The form factor and inner probability of a donor at the centre of a harmonic dot, for l = 0

One particle moves in the 3D continuum with H = −½∇² + V, where V = −1/r + r²/8. Its lowest state with angular momentum l = 0 is ψ, with energy E₀. Enclose the form factor F = ⟨sin(qr)/(qr)⟩ at q = 3/2 and the inner probability P that r < 3/2, using trial functions that are exp(−κr) times a polynomial of n terms. Bounds are rounded outwards. Widths are taken from the printed bounds; other table entries, intermediate steps and diagnostics use unrounded values.

The bound τ is rounded up, except where it multiplies another number. The table's energies E are rounded up too.

As r² is convex in 1/r, it lies above its tangent at r = 5/3, 25/3 − 250/(27r). So V ≥ 25/24 − 233/(108r), and the second l = 0 level is at least β = 25/24 − (233/108)²/8 = 42911/93312 ≈ 0.4598.

Take the radial trial function φ = (1 + r)g, with g = exp(−7r/4). Averages over the density g²r² are [rᵏ] = (k + 2)!/(2×(7/2)ᵏ). Hφ = hg, with h = −1/(4r) + 31/32 − 49r/32 + r²/8 + r³/8. The squared norm is 1 + 12/7 + 48/49 = 181/49, while [(1 + r)h] = −7/16 + 23/32 − 27/56 − 135/98 + 120/343 + 720/2401 = −71355/76832 ≈ −0.928715 and [h²] ≈ 0.359232. So E ≈ −0.25142, which before rounding leaves the variance σ² ≈ 0.034039. By Temple and Eckart, φ's angle to ψ has tan θ ≤ τ = σ/(β − E) = 0.18450/0.71129 ≈ 0.2594.

Expanding ⟨ψ|A|φ⟩ about either state shows that their means differ by at most τ(Δ + Δ_ψ), where Δ and Δ_ψ are the standard deviations of A in φ and ψ. For A = sin(3r/2)/(3r/2), φ has ⟨A⟩ ≈ 0.5662 and ⟨A²⟩ ≈ 0.42209, so Δ = 0.3186. The gap limits ψ's spread: Aψ's excited part has the energy ½⟨A′²⟩, so Δ_ψ² ≤ ⟨A′²⟩/(2(β − E)) ≤ 0.6289², as |A′| ≤ 3/4. So ⟨A⟩ ≤ 0.5662 + 0.2594×(0.3186 + 0.6289) ≈ 0.8120, and likewise ⟨A⟩ ≥ 0.320.

In φ, P = 1 − (1066049/23168) exp(−21/4) ≈ 0.7585 = sin²(1.057). A projector's angle changes by at most θ ≤ 0.2538, so P lies in [0.517, 0.934].

Each row takes the round κ with the least τ, in a range set by a numerical estimate of ⟨r⟩, with round coefficients up to n = 2 and Ritz vectors beyond, all evaluated in exact rationals. The times leave out the search:
n | κ | ms | E | σ | τ | F in φ | in ψ | P in φ | in ψ
1 | 6/5 | 0.4 | −0.219583 | 0.311 | 0.458 | 0.5171 | [0.061, 0.973] | 0.6973 | [0.280, 0.977]
2 | 7/4 | 0.6 | −0.251419 | 0.184 | 0.260 | 0.5662 | [0.320, 0.812] | 0.7585 | [0.517, 0.934]
3 | 4/3 | 1 | −0.254867 | 0.0906 | 0.127 | 0.5785 | [0.459, 0.698] | 0.7715 | [0.658, 0.868]
4 | 7/4 | 2 | −0.256560 | 0.0323 | 0.0452 | 0.5837 | [0.541, 0.626] | 0.7792 | [0.740, 0.816]
6 | 5/2 | 2 | −0.256800 | 0.00530 | 0.00740 | 0.5843 | [0.577, 0.592] | 0.7801 | [0.773, 0.787]
8 | 5/2 | 5 | −0.256805 | 0.00107 | 0.00150 | 0.5843 | [0.5828, 0.5857] | 0.7800 | [0.7787, 0.7813]
12 | 3 | 5 | −0.256805 | 0.000126 | 0.000176 | 0.58429 | [0.58412, 0.58446] | 0.78000 | [0.77985, 0.78015]

The last intervals are 0.058% and 0.038% of their middles wide. Finite differences (uncertified) give F = 0.5843 and P = 0.7800, and the rest of the spectrum from 1.03, so β keeps 56% of the gap. The worked φ's true tan θ is 0.055, against 0.26. For F, the true Δ_ψ is 0.303, against the last row's bound of 0.627.